One biased qubit and two modes with anisotropic and transverse coupling

With Pauli matrices X, Y, Z and untruncated oscillators a and b, in units of a's quantum,
H = 0.25X + 0.5Z + a†a + 1.5b†b + [(0.5X − 0.25iY)a† + h.c.] + 0.8X(b + b†).
Bound the ground energy E from below, by sums of squares and by constraints on the ground state's moments.

Bounds are rounded outwards (lower ones down, upper ones up). Gaps and percentages come from the printed numbers, unless stated otherwise.

H is real. A Ritz state with up to 10 quanta gives E ≤ −1.02894364, which is S ≈ 0.470 below the uncoupled level at −0.559. Dropping the squares A†A with A = 0.5X − 0.25iY + a and 1.5A†A with A = (8/15)X + b leaves −887/1200 + 0.25(X + Z), so E ≥ −1.0928, a gap of 0.14 S.

Any other squares A†A may be dropped too, if what remains acts on the qubit alone. Letting A combine a, a†, b, b† and qubit operators of the same symmetry gives −1.0460, closing 73% of that gap. Further terms in A, the best pair first, with the runners-up in brackets:
Zb and Zb†: −1.0346, 91% closed (in their place, the pair with Za would reach about −1.0370 and that with iYa −1.0377).
iYb and iYb†: −1.0321, 95% closed (in their place, the pair with Xb would reach about −1.0322 and that with Xa −1.0337).
Xb and Xb†: −1.0316, 96% closed (in their place, the pair with Za would reach about −1.0317 and that with Xa −1.0318).
Xa and Xa†: −1.0302, 98% closed (in their place, the pair with Za would reach about −1.0315 and that with iYa −1.0316).
iYa and iYa†: −1.02972, 99% closed (in their place, the pair with Za would reach about −1.02972).

Pruned and rounded, such a certificate is H = R + Σ Qᵢⱼvᵢ†vⱼ, with Q positive semidefinite and given by its lower triangle:
v = (X, iY, Z, a, a†, iYb, iYb†, Zb, Zb†),
Q = [0.306; −0.25, 0.56; −0.047, 0.077, 0.067; 0.499, −0.227, 0.009, 0.995; 0.001, 0.023, −0.009, 0, 0.005; 0.046, −0.108, −0.049, −0.002, 0.002, 0.044; −0.046, 0.108, 0.049, 0.002, −0.002, −0.042, 0.043; −0.087, 0.666, −0.056, 0.003, 0.067, −0.048, 0.048, 1.352; −0.087, 0.134, 0.056, −0.067, −0.003, −0.048, 0.048, 0.042, 0.061].
Expanding reproduces H's terms with oscillators, for example:
Xa: 0.499 + 0.001 = 0.5
iYa: 0.227 + 0.023 = 0.25
Xb: 0.666 + 0.134 − 0.049 + 0.049 = 0.8
a†a: 0.995 + 0.005 = 1
b†b: 0.044 + 0.043 + 1.352 + 0.061 = 1.5
b: −0.108 + 0.108 − 0.056 + 0.056 = 0
Za: 0.009 − 0.009 = 0
iYb: 0.087 − 0.087 = 0
Zb: −0.046 + 0.046 = 0
b²: −0.042 + 0.042 = 0
What remains is R = −1.042, so E ≥ −1.042. This short version closes 80% of the first gap.

Allowing every A that is linear in the oscillators is the same as minimizing ⟨H⟩ over moments of degree 2 with all ⟨A†A⟩ ≥ 0, and gives −1.02972. An eigenstate also has ⟨[H, O]⟩ = 0, which that optimum violates. Of the most violated cases, these four gain most, with shares from unrounded bounds:
[H, Zb] = −0.8iY − 0.5iYb − 1.5Zb − 0.5(Xab − Xa†b) − i(Yab + Ya†b) − 1.6i(Yb² + Yb†b) has the mean 0.011. Imposed alone, it closes 3.4% of what is left.
[H, iYb] = −0.8Z + Xb − 1.5iYb − 0.5Zb − Zab − Za†b − 1.6(Zb² + Zb†b) has the mean 0.011. Imposed alone, it closes 1.4% of what is left.
[H, Za] = 0.25X − 0.5iY − 0.5iYa − Za − 0.5(Xa² − Xa†a) − i(Ya² + Ya†a) − 1.6i(Yab + Yb†a) has the mean 0.0066. Imposed alone, it closes 1.4% of what is left.
[H, iYa] = −0.25 − 0.5Z + Xa − iYa − 0.5Za − Za² − Za†a − 1.6(Zab + Zb†a) has the mean 0.0075. Imposed alone, it closes under 1% of what is left.
A ground state has ⟨O†[H, O]⟩ ≥ 0 as well, since O cannot lower its energy. The cases that limit the fourth moments are
O = a²: ⟨Xa†²a − 0.5iYa†²a + 2a†²a²⟩ ≤ 0.
O = ab: ⟨0.8Xa†b†a + 0.5Xa†b†b − 0.25iYa†b†b + 2.5a†b†ab⟩ ≤ 0.
O = b²: ⟨1.6Xb†²b + 3b†²b²⟩ ≤ 0.

In the table O runs over the products whose commutator fits the degree, and ⟨Oᵢ†[H, Oⱼ]⟩ is a positive matrix.
constraints | moments | lower bound | gap/S | time
degree 2: squares | 32 | −1.02972 | 0.0017 | 10 ms
and [H, O] | 32 | −1.02941 | 9.9e-4 | 20 ms
and O†[H, O] | 32 | −1.02941 | 9.9e-4 | 30 ms
degree 4: squares alone | 145 | −1.02972 | 0.0017 | 60 ms
and O†[H, O] for O = a², ab, b² | 145 | −1.028972 | 6.0e-5 | 60 ms
and [H, O] | 145 | −1.028956 | 2.6e-5 | 70 ms
and O†[H, O] | 145 | −1.02894366 | 4.3e-8 | 0.1 s
Squares of degree 4 alone gain nothing, as their quartic terms cannot cancel. The solver's residuals are bounded with the ground state's ‖aᵏψ‖ ≤ 0.75ᵏ and ‖bᵏψ‖ ≤ (8/15)ᵏ, which follow from taking those powers for O. Maximizing ⟨H⟩ under the last row's constraints gives E ≤ −1.0289431 with no trial state.

With ⟨H⟩ held below the Ritz bound, the sixth row encloses these moments of the equal mixture of ground states:
moment | first row's optimum (uncertified) | proved
⟨X⟩ | −0.876 | [−0.8818, −0.8815]
⟨Z⟩ | −0.408 | [−0.4047, −0.4044]
⟨Xa⟩ | −0.401 | [−0.4016, −0.4014]
⟨iYa⟩ | 0.002 | [0.0010, 0.0013]
⟨Xb⟩ | −0.480 | [−0.4787, −0.4786]
⟨a²⟩ | 0.201 | [0.2010, 0.2011]
⟨a†a⟩ | 0.196 | [0.1972, 0.1974]
⟨b†b⟩ | 0.243 | [0.2421, 0.2423]